Critical couplings of the tail 1/r⁶ + 4/r¹⁰ outside a hard core in two dimensions, from Birman–Schwinger traces

In the continuum in two dimensions, H = −∇² − g v(r) (ħ = 1, mass ½), with v(r) = 1/r⁶ + 4/r¹⁰ outside a hard core at r = 1, where the wavefunction vanishes. Bound states with |m| = 1 appear at couplings g₁ < g₂ < …. Bound the first two from the sums Tₙ = Σⱼ gⱼ⁻ⁿ, then repeat for |m| = 2 and for |m| = 3.

Bounds are rounded outwards (lower ones down, upper ones up). Percentages come from the printed numbers.

At zero energy the decaying radial function is f/r, with f″ − f′/r = −g v f and f(∞) = 1. It fits the core when the Jost function D(g) = f(1) vanishes. In f = Σ(−g)ⁿfₙ, with f₀ = 1, the step from v fₙ to fₙ₊₁ turns r^(−p) into r^(2−p)/((p − 2)p). With D = Σ(−g)ⁿdₙ:

v f₀ = 1/r⁶ + 4/r¹⁰
f₁ = 1/(24r⁴) + 1/(20r⁸)
d₁ = 1/24 + 1/20 = 11/120 ≈ 0.09166667
v f₁ = 1/(24r¹⁰) + 13/(60r¹⁴) + 1/(5r¹⁸)
f₂ = 1/(1920r⁸) + 13/(10080r¹²) + 1/(1440r¹⁶)
d₂ = 1/1920 + 13/10080 + 1/1440 = 101/40320 ≈ 0.002504960
v f₂ = 1/(1920r¹⁴) + 17/(5040r¹⁸) + 59/(10080r²²) + 1/(360r²⁶)
f₃ = 1/(322560r¹²) + 17/(1451520r¹⁶) + 59/(4435200r²⁰) + 1/(224640r²⁴)
d₃ = 1/322560 + 17/1451520 + 59/4435200 + 1/224640 = 67597/2075673600 ≈ 0.00003256630
d₄ ≈ 2.469721×10⁻⁷, d₅ ≈ 1.226139×10⁻⁹, d₆ ≈ 4.293182×10⁻¹²

Decimals are shown rounded, and later steps use unrounded values. D is the determinant Π(1 − g/gⱼ) of a positive kernel, so T₁ = d₁, T₂ = d₁T₁ − 2d₂, and so on by Newton's identities:

T₂ = 121/14400 − 101/20160 = 19/5600 ≈ 0.003392857
T₃ = 209/672000 − 1111/4838400 + 67597/691891200 = 19361/108108000 ≈ 0.0001790894
T₄ ≈ 0.000016416531 − 8.498973×10⁻⁶ + 2.985244×10⁻⁶ − 9.87888×10⁻⁷ ≈ 9.914914×10⁻⁶
T₅ ≈ 5.542396×10⁻⁷, T₆ ≈ 3.104980×10⁻⁸

Positivity means Tₙ^(−1/n) < g₁ < Tₙ₋₁/Tₙ. By Bonferroni's inequalities, the first zero of D cut off at order n is a lower bound for odd n and an upper one for even n. A validated node count gives 17.837728 < g₁ < 17.837729, and brackets give each printed bound's relative error, from the middle of that interval.

n | Tₙ^(−1/n) | Tₙ₋₁/Tₙ | zero at order n
1 | 10.9 (39%) | none | 10.9 (39%)
2 | 17.16 (3.8%) | 27.1 (52%) | none
3 | 17.740 (0.55%) | 19.0 (6.5%) | 17.16 (3.8%)
4 | 17.820 (0.099%) | 18.07 (1.3%) | 17.913 (0.42%)
5 | 17.8344 (0.019%) | 17.890 (0.29%) | 17.8330 (0.027%)
6 | 17.83707 (0.0037%) | 17.851 (0.074%) | 17.83795 (0.0012%)

Four traces also define a 2×2 Ritz problem, (T₁ − gT₂)(T₃ − gT₄) = (T₂ − gT₃)², or g² − 192.2582g + 3130.491 = 0. Its roots G₁ ≈ 17.9606 and G₂ ≈ 174.298 give g₁ ≤ 17.97, 1.8 times closer than T₃/T₄, and g₂ ≤ 175. Taking G₂⁻⁴ ≈ 1.084×10⁻⁹ out of T₄ raises that trace's bound from 17.82082 to g₁ ≥ 17.82131, which removes 2.9% of its error. Taking G₁⁻² ≈ 0.0031000 out of T₂ gives g₂ ≥ 58.4, which is 20% below the node count's g₂ ≈ 72.625.

For |m| = 2, the divisor is (p − 2)(p + 2):
v f₀ = 1/r⁶ + 4/r¹⁰
f₁ = 1/(32r⁴) + 1/(24r⁸)
d₁ = 1/32 + 1/24 = 7/96 ≈ 0.07291667
v f₁ = 1/(32r¹⁰) + 1/(6r¹⁴) + 1/(6r¹⁸)
f₂ = 1/(3072r⁸) + 1/(1152r¹²) + 1/(1920r¹⁶)
d₂ = 1/3072 + 1/1152 + 1/1920 = 79/46080 ≈ 0.001714410
v f₂ = 1/(3072r¹⁴) + 5/(2304r¹⁸) + 23/(5760r²²) + 1/(480r²⁶)
f₃ = 1/(589824r¹²) + 1/(147456r¹⁶) + 23/(2764800r²⁰) + 1/(322560r²⁴)
d₃ = 1/589824 + 1/147456 + 23/2764800 + 1/322560 = 6161/309657600 ≈ 0.00001989617
d₄ ≈ 1.376641×10⁻⁷
T₂ = 49/9216 − 79/23040 = 29/15360 ≈ 0.001888021
T₃ = 203/1474560 − 553/4423680 + 6161/103219200 = 22403/309657600 ≈ 0.00007234765
T₄ ≈ 5.2753496×10⁻⁶ − 3.2368413×10⁻⁶ + 1.4507623×10⁻⁶ − 5.506562×10⁻⁷ ≈ 2.938614×10⁻⁶
Then g² − 247.4025g + 5448.477 = 0, so 24.153 ≤ g₁ ≤ 24.44 and, from T₂, 68.4 ≤ g₂ ≤ 223.

For |m| = 3, the divisor is (p − 2)(p + 4):
v f₀ = 1/r⁶ + 4/r¹⁰
f₁ = 1/(40r⁴) + 1/(28r⁸)
d₁ = 1/40 + 1/28 = 17/280 ≈ 0.06071429
v f₁ = 1/(40r¹⁰) + 19/(140r¹⁴) + 1/(7r¹⁸)
f₂ = 1/(4480r⁸) + 19/(30240r¹²) + 1/(2464r¹⁶)
d₂ = 1/4480 + 19/30240 + 1/2464 = 239/190080 ≈ 0.001257365
d₃ = 1307/98841600, d₄ ≈ 8.437218×10⁻⁸
T₂ = 289/78400 − 239/95040 = 13639/11642400 ≈ 0.001171494
T₃ = 231863/3259872000 − 4063/53222400 + 1307/32947200 = 5531/160524000 ≈ 0.00003445591
T₄ ≈ 2.091966×10⁻⁶ − 1.472996×10⁻⁶ + 8.028358×10⁻⁷ − 3.374887×10⁻⁷ ≈ 1.084317×10⁻⁶
Then g² − 306.6249g + 8663.097 = 0, so 30.990 ≤ g₁ ≤ 31.49 and, from T₂, 78 ≤ g₂ ≤ 276.

In these two cases node counts give g₁ ≈ 24.190 and 31.060, and g₂ ≈ 87.265 and 102.06, so g₂/g₁ goes from 4.07 to 3.61 and 3.29. Bargmann's 1/T₁ now falls short of g₁ by 43% and 47%, and T₂^(−1/2) by 4.9% and 5.9%. Since 31.49 < 58.4, the first |m| = 3 level binds before the second |m| = 1 level.